Two-mode Rabi model: can a converged truncation be trusted?

A doublet (σz = ±1, σ₊ = σ₋† = |↑⟩⟨↓|) couples to untruncated oscillators a and b. In units of a's quantum,
H = a†a + b†b + 10σz + 0.96(ab + a†b†)(σ₊ + σ₋).
Among the states that H connects to |1,0,↓⟩ (one quantum in a, none in b), the lowest level seems to settle when a few are kept. Is that plateau the sector's ground energy?

Bounds are rounded outwards (lower ones down, upper ones up). Gaps and percentages come from the printed numbers, and the percentage for the plateau is rounded up.

abσ₊ annihilates |1,0,↓⟩, and a†b†σ₊ and a†b†σ₋ alternately generate |1,0,↓⟩, |2,1,↑⟩, |3,2,↓⟩, |4,3,↑⟩, |5,4,↓⟩, …. In this chain d(n) = ⟨n|H|n⟩ and β(n) = ⟨n−1|H|n⟩², counting sites from 0.
|2j+1,2j,↓⟩: d(2j) = (2j+1) + 2j − 10 = 4j − 9, β(2j) = 0.9216(2j+1)(2j).
|2j+2,2j+1,↑⟩: d(2j+1) = (2j+2) + (2j+1) + 10 = 4j + 13, β(2j+1) = 0.9216(2j+2)(2j+1).
Thus d = −9, 13, −5, 17, −1, 21, 3, 25, … and β = 0, 1.8432, 5.5296, 11.0592, 18.432, 27.648, 38.7072, 51.6096, ….

Cut after sites 1, 2, 3, 4, 6 and 8, the chain gives the upper bounds −9.08346516, −9.08888658, −9.08955801, −9.08963106, −9.08964305 and −9.08964333.

Further along, a flat wave of alternating sign has about this energy:
n | (d(n) + d(n+1))/2 | β(n+1) | β(n+2) | mean d minus both √β
2 | 6 | 11.0592 | 18.432 | −1.62
4 | 10 | 27.648 | 38.7072 | −1.48
10 | 22 | 121.6512 | 143.7696 | −1.02
20 | 42 | 425.7792 | 466.3296 | −0.229
40 | 82 | 1586.9952 | 1664.4096 | 1.37
100 | 202 | 9494.3232 | 9682.3296 | 6.16
200 | 402 | 37418.8032 | 37791.1296 | 14.2
400 | 802 | 148563.7632 | 149304.7296 | 30.2

For any weight q > 0, a link can lower the energy by at most qψ(n)² + (β/q)ψ(n−1)², by a completed square. So H ≥ diag R, with R(n) = d(n) − q(n) − β(n+1)/q(n+1) and q(0) = 0. The weights q(2j) = 0.9(2j+1) and q(2j+1) = 0.96(2j+2) give, for n ≥ 1,
R(2j) = 4j − 9 − 0.9(2j+1) − 0.96(2j+1) = 0.28j − 10.86,
R(2j+1) = 4j + 13 − 0.96(2j+2) − 1.024(2j+2) = 0.032j + 9.032.
So the lowest energy is E ≥ R(2) = −10.58.

Now keep up to 13 sites exact. Beyond site 12, R(n) ≥ R(14) = −8.9 ≥ x = −9.08966, so there the pivots of H − x, eliminated inwards by p(n) = d(n) − x − β(n+1)/p(n+1), are at least q(n). From q(13) = 13.44, rounding down:
p(12): 24.08966 − 167.7312/13.44 → 11.60966
p(11): 42.08966 − 143.7696/11.60966 → 29.70604
p(10): 20.08966 − 121.6512/29.70604 → 15.99449
p(9): 38.08966 − 101.376/15.99449 → 31.75147
p(8): 16.08966 − 82.944/31.75147 → 13.47737
p(7): 34.08966 − 66.3552/13.47737 → 29.1662
p(6): 12.08966 − 51.6096/29.1662 → 10.32015
p(5): 30.08966 − 38.7072/10.32015 → 26.33901
p(4): 8.08966 − 27.648/26.33901 → 7.03996
p(3): 26.08966 − 18.432/7.03996 → 23.47146
p(2): 4.08966 − 11.0592/23.47146 → 3.61848
p(1): 22.08966 − 5.5296/3.61848 → 20.5615
p(0): 0.08966 − 1.8432/20.5615 → 0.00001
All are positive, so E ≥ −9.08966. Each row below is a separate certificate, whose pivots keep more digits than the worked ones. With S = d(0) − E ≈ 0.0896:
last site kept | lower (pivots) | upper (chain cut there) | gap/S | time
1 | −10.58 (tail) | −9.08 | 17 | 4 ms
2 | −10.30 (tail) | −9.08 | 14 | 3 ms
4 | −10.02 (tail) | −9.08 | 10 | 3 ms
7 | −9.74 (tail) | −9.08 | 7.4 | 4 ms
9 | −9.46 (tail) | −9.08 | 4.2 | 5 ms
12 | −9.0896433431 | −9.0896433429 | 2.2e-9 | 5 ms
(tail): set by the least R further out.

So the plateau is the lowest level, to within 0.00002% of S. The last trial state peaks on site 0, |1,0,↓⟩, with ⟨a†a⟩ ≈ 1.01, ⟨b†b⟩ ≈ 0.00816 and ⟨σz⟩ ≈ −0.991 (uncertified). The first bound is short by 1663% of S.